Six quantum particles joined as a network of 9 bonds: bounds from springs

Six distinguishable particles of mass 1, except that number 6 has mass 10, move in the two-dimensional continuum at zero total momentum. They are bonded along 12, 13, 14, 25, 26, 34, 36, 45, 56, and H = Σpᵢ²/2mᵢ + Σ_bonds v(r), with ħ = 1. Bound the ground-state energy E for v = ln r and v = r⁶.

Bounds are rounded outwards (lower ones down, upper ones up), and the constants in their formulas in the safe direction. Percentages come from the printed numbers.

If the kinetic energy is at least Σap², with each p conjugate to its bond, then E is at least the sum of the lowest levels e(a) of ap² + v. The naive split divides each particle's 1/2m equally among its bonds. Any springs kr²/2 on the bonds give a split that wastes nothing: if their ground state has ⟨r²⟩ = D on a bond, then a = kD²/2 and p = Σₗ⟨rₗ·r⟩pₗ/⟨r²⟩ (optimized Hall–Post). In the tables D, a and e are rounded down in turn, and sums count each bond of a row. For k = 1 the normal modes' z = ω² solve (z − 3)(z − 5)(10z³ − 73z² + 148z − 75) = 0, and are 0.765, 2.33, 3, 4.20, 5, so Σω = ΣD ≈ 8.42.
bonds | naive a | D | a
12, 45 | 1/6 + 1/6 = 1/3 | 1.06150 | 0.56339
13, 34 | 1/6 + 1/6 = 1/3 | 1.02084 | 0.52105
14 | 1/6 + 1/6 = 1/3 | 1.02456 | 0.52486
25 | 1/6 + 1/6 = 1/3 | 1.02456 | 0.52486
26, 56 | 1/6 + 1/60 = 11/60 | 0.72502 | 0.26282
36 | 1/6 + 1/60 = 11/60 | 0.75613 | 0.28586

For v = ln r, scaling gives e(a) ≥ 0.526508 + (ln a)/2. The best springs obey k ∝ 1/D, solved by iteration (0.05 s) and rounded.
bond | naive e | e at k = 1 | tuned k | D | a | e
12 (×2) | −0.0228 | 0.2396 | 0.6 | 1.3136 | 0.5176 | 0.1972
13 (×2) | −0.0228 | 0.2005 | 0.62 | 1.2648 | 0.4959 | 0.1758
14 | −0.0228 | 0.2041 | 0.6 | 1.3119 | 0.5163 | 0.1959
25 | −0.0228 | 0.2041 | 0.66 | 1.1928 | 0.4695 | 0.1484
26 (×2) | −0.3218 | −0.1417 | 1 | 0.7869 | 0.3096 | −0.0598
36 | −0.3218 | −0.0997 | 0.94 | 0.8373 | 0.3295 | −0.0286
Summing over bonds gives E ≥ −1.1022 (naive), 0.9053 (k = 1) and 0.9421 (tuned k). Parabolas α + 1.62 kr²/2 that touch v lie above it, so envelope theory gives Σα + Σω ≤ −5.1879 + 7.0803 × √1.62, and E ≤ 3.8239. A Gaussian with variances sD has ⟨H⟩ ≤ 1.7701/s + 4.5 ln s + 0.92503, so E ≤ 1.2264 at s = 0.393. Write it as exp(−ρ²/4s). Any function of this hyperradius ρ sees at most −0.70804∇² + 9 ln ρ − 8.9716 in 10 dimensions, the operator that reproduces those terms, so E ≤ 1.1538. A sum of 50 Gaussians reaches 1.0609 (12 s).
Thus 0.9421 ≤ E ≤ 1.0609. Relative to ⟨T⟩ = 4.5, the three splits fall short by 48%, 3.5% and 2.6%, and the envelope misses by 61%. Tuning the springs closes 24% of the gap left at k = 1.

For v = r⁶, scaling gives e(a) ≥ 2.60938 a^(3/4). The best springs obey k ∝ D², solved by iteration (0.06 s) and rounded.
bond | naive e | e at k = 1 | tuned k | D | a | e
12 (×2) | 1.144 | 1.6968 | 1 | 1.09914 | 0.60405 | 1.7878
13 (×2) | 1.144 | 1.6002 | 0.95 | 1.07078 | 0.54462 | 1.6542
14 | 1.144 | 1.6090 | 0.92 | 1.05720 | 0.51412 | 1.5842
25 | 1.144 | 1.6090 | 0.98 | 1.09148 | 0.58375 | 1.7426
26 (×2) | 0.731 | 0.9578 | 0.6 | 0.84993 | 0.21671 | 0.8287
36 | 0.731 | 1.0201 | 0.64 | 0.87829 | 0.24684 | 0.9137
Summing over bonds gives E ≥ 9.057 (naive), 12.7477 (k = 1) and 12.7819 (tuned k). Parabolas α + 2.69 kr²/2 that touch v lie below it, so envelope theory gives Σα + Σω ≥ −4.291 + 7.857 × √2.69, and E ≥ 8.595. A Gaussian with variances sD has ⟨H⟩ ≤ 1.9643/s + 455.94 s³, so E ≤ 13.455 at s = 0.195. Functions of its hyperradius see at most −0.78572∇² + 0.27140 ρ⁶ in 10 dimensions, so E ≤ 13.193. A sum of 50 Gaussians reaches 12.986 (3.0 s).
Thus 12.7819 ≤ E ≤ 12.986. Relative to the best upper bound, the three splits fall short by 30%, 1.8% and 1.6%, and the envelope misses by 34%. Tuning the springs closes 14% of the gap left at k = 1.